A ladder of bounds on the lowest ¹Σg⁺ and ³Σu⁺ levels of two electrons on two charges 3/4 at R = 2.5 bohr

Two electrons move in the continuum around fixed point charges: X(1) and X(2) are a distance R apart, where R = 2.5. In atomic units Ĥ = h₁ + h₂ + 1/r₁₂, with h = −∇²/2 − (3/4)/r_X(1) − (3/4)/r_X(2). Energies omit the Coulomb energy among the centres, (9/16)/2.5 = 0.225. The point group is D∞h, of whose rotations about the z axis only multiples of 45° are used to sort the states. In each of the sectors ¹Σg⁺ (totally symmetric) and ³Σu⁺ (transforming like z), the levels are E₀ ≤ E₁ ≤ …, with each multiplet counted once. Enclose E₀.

Bounds are rounded outwards (lower ones and ρ down, upper ones up). Percentage gaps come from the printed numbers.

The simplest bound unites the centres. With the hydrogen-like g_A = −∇²/2 − 1.5/r_A, h = (1/2)g_X(1) + (1/2)g_X(2), so dropping the repulsion and filling each g's shells gives at least −2.25 for singlets (1s²) and −1.40625 for triplets (1s 2s). The states of h below −0.056 are counted by the eigenvalues above 1 of its Birman–Schwinger kernel. Expanding that in 1300 Sturmians, with a bound on the rest, shows that eigenvalue number 31 is at most 0.933, so there are only 30: 6×σg + 4×σu + 4×πu + 2×πg + 2×δg + δu + φu. Gaussian orbitals |i⟩ approximate those, and σu + πg + πu + 2×σg more, marked °, allow for correlation. Bounds on their residuals prove h ≥ Σ eᵢ|i⟩⟨i| − 0.056(1 − P), where P projects on all 37. These are the main ones used below, with their radius about the centre of charge and their e:

orbital | √⟨r²⟩ | e
1σg | 2.00 | −0.6386
1σu | 2.92 | −0.3704
2σg | 5.85 | −0.2067
2σu | 7.9 | −0.1433
3σg | 7.0 | −0.1316
4σg | 12 | −0.1013
3σu | 15 | −0.0772
4σu | 12 | −0.0712
5σu° | 6.3 | −0.0063

¹Σg⁺ has 8·9/2 (σg⊗σg) + 5·6/2 (σu⊗σu) + 5·6/2 (πu⊗πu) + 3·4/2 (πg⊗πg) + 2·3/2 (δg⊗δg) + 1·2/2 (δu⊗δu) + 1·2/2 (φu⊗φu) = 77 configurations. ³Σu⁺ has 8·5 (σg⊗σu) + 5·3 (πu⊗πg) + 2·1 (δg⊗δu) = 57 configurations. Without repulsion a configuration has its bare energy, the sum of its e. A state with an electron outside P is only known to lie above −0.6386 − 0.056 = −0.6946, a ceiling on every bound from these orbitals. Bazley's projection restores part of the repulsion: by Cauchy–Schwarz, 1/r₁₂ is at least the operator that is (Q r₁₂ Q)⁻¹ on a set Q of configurations and 0 elsewhere, so that replacement lowers every level.

Alone in Q, a configuration is lifted by 1/⟨r₁₂⟩, which is less than its true ⟨1/r₁₂⟩, while the others stay at their bare energies. The lowest few are:

sector | configuration | bare | ⟨r₁₂⟩ | bare + 1/⟨r₁₂⟩ | ⟨1/r₁₂⟩
¹Σg⁺ | (1σg)² | −0.6386 − 0.6386 = −1.2772 | 2.569 | −0.89 | 0.512
¹Σg⁺ | 1σg 2σg | −0.6386 − 0.2067 = −0.8453 | 5.707 | −0.67 | 0.241
¹Σg⁺ | 1σg 3σg | −0.6386 − 0.1316 = −0.7702 | 6.753 | −0.62 | 0.185
¹Σg⁺ | (1σu)² | −0.3704 − 0.3704 = −0.7408 | 3.703 | −0.47 | 0.382
¹Σg⁺ | 1σg 4σg | −0.6386 − 0.1013 = −0.7399 | 11.27 | −0.65 | 0.122
³Σu⁺ | 1σg 1σu | −0.6386 − 0.3704 = −1.0090 | 3.772 | −0.74 | 0.307
³Σu⁺ | 1σg 2σu | −0.6386 − 0.1433 = −0.7819 | 7.607 | −0.65 | 0.159
³Σu⁺ | 1σg 3σu | −0.6386 − 0.0772 = −0.7158 | 14.17 | −0.65 | 0.0909
³Σu⁺ | 1σg 4σu | −0.6386 − 0.0712 = −0.7098 | 11.94 | −0.63 | 0.0955
³Σu⁺ | 1σg 5σu° | −0.6386 − 0.0063 = −0.6449 | 4.974 | −0.44 | 0.324

With Q made of all configurations of the lowest orbitals (17 s in all), each sector's first two levels are bounded as follows:

orbitals | size of Q in ¹Σg⁺ | E₀ ≥ | E₁ ≥ | size of Q in ³Σu⁺ | E₀ ≥ | E₁ ≥
1 | 1 | −0.8880 | −0.8453 | 0 | −1.0090 | −0.7819
2 | 2 | −0.8835 | −0.8453 | 1 | −0.7819 | −0.7439
4 | 3 | −0.8815 | −0.8453 | 1 | −0.7819 | −0.7439
5 | 5 | −0.8797 | −0.7702 | 2 | −0.7819 | −0.7414
7 | 10 | −0.8791 | −0.7399 | 6 | −0.7422 | −0.7158
13 | 14 | −0.8784 | −0.7399 | 8 | −0.7418 | −0.7158
18 | 28 | −0.8775 | −0.6986 | 19 | −0.7410 | −0.7098
30 | 49 | −0.8770 | ceiling | 34 | −0.7408 | ceiling
33 | 57 | −0.8754 | ceiling | 44 | −0.7394 | ceiling
37 | 77 | −0.8658 | ceiling | 57 | −0.7346 | ceiling

For a normalized ψ of K symmetrized correlated Gaussians, λ = ⟨Ĥ⟩ is an upper bound and r = (Ĥ − λ)ψ is the residual. If λ < ρ ≤ E₁, then (Ĥ − E₀)(Ĥ − ρ) ≥ 0, which gives Temple's E₀ ≥ λ − ‖r‖²/(ρ − λ). Even with half its kinetic energy, h is certified to stay above −0.94. So with T the electrons' kinetic energy and any s > 0, Ĥ + c ≥ (T + s)/2 for c = 1.88 + s/2. Dividing the product by Ĥ + c discounts the residual's short wavelengths, and gives the weighted bound E₀ ≥ λ − μ(ρ + c)/(ρ − λ) for a certified μ ≥ 2⟨r|(T + s)⁻¹|r⟩. Both norms are rounded up far enough to cover the rounding of λ.

¹Σg⁺ has ρ = −0.695, s = 0.5 and c = 2.13:

K | λ | ‖r‖² | μ | Temple's bound | weighted bound | seconds
2 | −0.834 | 0.213 | 0.0489 | −2.37 | −1.339 | 0.1
4 | −0.848 | 0.135 | 0.0149 | −1.731 | −0.988 | 0.2
8 | −0.8546 | 0.0710 | 0.00270 | −1.300 | −0.8789 | 0.5
16 | −0.85570 | 0.0393 | 0.000486 | −1.101 | −0.86004 | 1.1
32 | −0.855902 | 0.0125 | 4.86×10⁻⁵ | −0.9336 | −0.856336 | 2.1
64 | −0.8559187 | 0.00547 | 2.84×10⁻⁶ | −0.8900 | −0.8559441 | 5.9
128 | −0.85591966 | 0.00196 | 2.63×10⁻⁷ | −0.8681 | −0.85592201 | 17

In the last row ρ − λ = 0.16091966, so the weighted bound subtracts 2.63×10⁻⁷·1.435/0.16091966 ≤ 0.00000235.

³Σu⁺ has ρ = −0.695, s = 0.5 and c = 2.13:

K | λ | ‖r‖² | μ | Temple's bound | weighted bound | seconds
4 | −0.721 | 0.130 | 0.0178 | −5.73 | −1.704 | 0.2
8 | −0.7291 | 0.101 | 0.00540 | −3.70 | −0.9564 | 0.5
16 | −0.7313 | 0.0441 | 0.000896 | −1.95 | −0.7668 | 1.2
32 | −0.73174 | 0.0185 | 9.50×10⁻⁵ | −1.236 | −0.73546 | 2.5
64 | −0.731777 | 0.00710 | 6.25×10⁻⁶ | −0.925 | −0.732021 | 6.2
128 | −0.7317799 | 0.00222 | 5.99×10⁻⁷ | −0.7922 | −0.7318033 | 18
256 | −0.73178012 | 0.00165 | 1.21×10⁻⁷ | −0.7767 | −0.73178485 | 58

In the last row ρ − λ = 0.03678012, so the weighted bound subtracts 1.21×10⁻⁷·1.435/0.03678012 ≤ 0.00000473.

Here are the lower bounds together. In brackets is each one's gap to the best upper bound, relative to the ionization energy (the ion's ground energy, from a separate trial function, less this level's upper bound: −0.638 + 0.855 = 0.217 for ¹Σg⁺, −0.638 + 0.731 = 0.093 for ³Σu⁺).

method | ¹Σg⁺ | ³Σu⁺
united centres | −2.25 (642%) | −1.407 (726%)
bare | −1.2772 (194%) | −1.0090 (298%)
Bazley, one configuration | −0.8880 (15%) | −0.7819 (54%)
Bazley, 37 orbitals | −0.8658 (4.6%) | −0.7346 (3.0%)
Temple | −0.8681 (5.6%) | −0.7767 (48%)
weighted | −0.85592201 (0.0011%) | −0.73178485 (0.0051%)
E₀ ∈ | [−0.85592201, −0.85591966] | [−0.73178485, −0.73178012]

³Σu⁺ − ¹Σg⁺ is in [0.12413481, 0.12414189], and the first row whose bound on ³Σu⁺ proves that order is "Bazley, one configuration". Adding 0.225 for the centres puts ¹Σg⁺ below −0.630, at least 0.067 below separated centres with one 1s electron on a charge 3/4 and one 1s electron on another charge 3/4 (−9/32 − 9/32 = −0.5625). Adding 0.225 for the centres puts ³Σu⁺ above −0.507, at least 0.055 above separated centres with one 1s electron on a charge 3/4 and one 1s electron on another charge 3/4. The lowest triplet is ³Σu⁺, as the same methods give at least −0.6946 in every other sector. The last trial functions have these means, which are not bounds (Σ runs over the electrons, and equivalent centres are averaged):

state | kinetic energy | r₁₂ | 1/r₁₂ | Σ1/r_X(1)
¹Σg⁺ | 0.519 | 3.59 | 0.345 | 1.146
³Σu⁺ | 0.593 | 4.83 | 0.243 | 1.045